A two-dimensional donor in a disc with a magnetic field and a flux line: local-energy bounds

In effective atomic units, H = ½(−i∇ + A)² − 1/r acts in the 2D continuum region r < 1.5, with ψ = 0 at r = 1.5. The vector potential A_φ = ½r + 0.25/r describes a uniform field B = 1 and a line of 0.25 flux quanta at the centre. States go as e^(imφ). The wave function is regular at r = 0. Bound E, the lowest level with m = 1, from both sides. Levels are counted within that sector.

Bounds, including intermediate ones, are rounded outwards (lower ones down, upper ones up). Gaps and shortfalls come from the printed numbers.

Here ½(m/r + A_φ)² = 0.78125/r² + 0.625 + 0.125r², so the kinetic energy has angular momentum 5/4. The terms 0.625 + 0.125r² are at least 0.625. Removing the wall at r = 1.5 lowers every level, to the Coulomb level n = 5/4 + 1/2 = 7/4, so E ≥ −1²/(2·1.75²) + 0.625 ≥ 0.4617. A share 0.21 of the kinetic energy holds −1/r above its level n = 7/4, −(8/49)/0.21. The other 0.79 sees the empty cavity, whose lowest level exceeds 3.855, so E ≥ 0.79·3.855 − (8/49)/0.21 + 0.625 ≥ 2.892. The tangent 1/r ≤ (9/32)/r² + 8/9 turns the empty cavity's Bessel order 5/4 into 1. That function's first positive zero exceeds 3.831, so E ≥ 3.831²/4.5 − 8/9 + 0.625 ≥ 2.997.

Put r = 1.5x and write the radial function as r^(5/4) f(x). On 0 < x < 1,
  Hf = [−64x f″ − 224f′ − (192 − 180x − 81x³)f]/(288x).
The boundary condition is f(1) = 0. If f > 0 inside, E lies between the extremes of the local energy e = Hf/f (Barta). For e to stay finite, f needs f′(0) = −(6/7)f(0) (the cusp) and f″(1) = −(7/2)f′(1).

Degree 3 allows:
  f = (1 − x)(7 + x − 4x²) = 7 − 6x − 5x² + 4x³,
  f′ = −6 − 10x + 12x²,
  f″ = −10 + 24x,
  288x·Hf = 5292x − 4344x² − 1101x³ + 234x⁴ − 405x⁵ + 324x⁶,
  e = (1764 + 316x − 51x² + 27x³ − 108x⁴)/(672 + 96x − 384x²).
Expand both polynomials in x^j(1 − x)^(4 − j):
j | numerator | denominator | ratio
0 | 1764 | 672 | 2.63
1 | 7372 | 2784 | 2.65
2 | 11481 | 3936 | 2.92
3 | 7929 | 2208 | 3.59
4 | 1948 | 384 | 5.07
The denominators are positive, so f has no other zero and e is a weighted mean of the ratios. Rows 0 and 4, rounded outwards, prove 2.62 ≤ E ≤ 5.08.

Degree 6 does better:
  f = (1 − x)(189 + 27x − 167x² − 23x³ + 88x⁴ − 26x⁵) = 189 − 162x − 194x² + 144x³ + 111x⁴ − 114x⁵ + 26x⁶,
  f′ = −162 − 388x + 432x² + 444x³ − 570x⁴ + 156x⁵,
  f″ = −388 + 864x + 1332x² − 2280x³ + 780x⁴,
  288x·Hf = 176868x − 143976x² − 231963x³ + 265086x⁴ − 58710x⁵ − 13848x⁶ + 13671x⁷ − 9234x⁸ + 2106x⁹,
  e = (58956 + 10964x − 66357x² + 22005x³ + 2435x⁴ − 2181x⁵ + 2376x⁶ − 702x⁷)/(18144 + 2592x − 16032x² − 2208x³ + 8448x⁴ − 2496x⁵).
Expand both polynomials in x^j(1 − x)^(7 − j):
j | numerator | denominator | ratio
0 | 58956 | 18144 | 3.2493
1 | 423656 | 129600 | 3.2690
2 | 1237503 | 380544 | 3.2519
3 | 1918140 | 591552 | 3.2426
4 | 1709625 | 526176 | 3.2492
5 | 876120 | 269184 | 3.2547
6 | 240030 | 73920 | 3.2472
7 | 27496 | 8448 | 3.2547
Rows 3 and 1, rounded outwards, prove 3.2425 ≤ E ≤ 3.2690. Subdivision sharpens that to 3.2493 ≤ E ≤ 3.2575, with e least at x = 0.

The next level in the sector is Δ ≈ 7.88 higher. Polynomials fitted to flatten e about a numerical solution's energy, checked exactly, give:
degree | lower | upper | gap/Δ | seconds
5 | 3.19 | 3.32 | 0.016 | 0.007
7 | 3.2494 | 3.2521 | 3.4e-4 | 0.01
9 | 3.250722 | 3.250760 | 4.8e-6 | 0.02
11 | 3.25074112 | 3.25074152 | 5.1e-8 | 0.02

At E ≈ 3.251 the eigenfunction's series begins 1 − 0.857x − 1.03x² + 0.801x³ + 0.423x⁴ − 0.315x⁵, and f/189 begins 1 − 0.857x − 1.03x² + 0.762x³ + 0.587x⁴ − 0.603x⁵. The printed f of degree 6 has ⟨r⟩ ≈ 0.8274, against 0.8275 for the eigenfunction (both uncertified). Its bounds are 0.0010 Δ apart, while its mean energy is only 2.6e-8 Δ above E (from unrounded values). The comparison bounds fall short of the best upper bound by 0.35 Δ (free atom), 0.046 Δ (shared kinetic energy) and 0.032 Δ (inverse-square tangent).

The sector's lowest level of H + gr² is concave in g, with slope ⟨r²⟩. Local-energy bounds put it above 3.32517 at g = 0.1, above 3.17589 at g = −0.1 and below 3.25075 at g = 0. The two chords give 0.7442 ≤ ⟨r²⟩ ≤ 0.7486.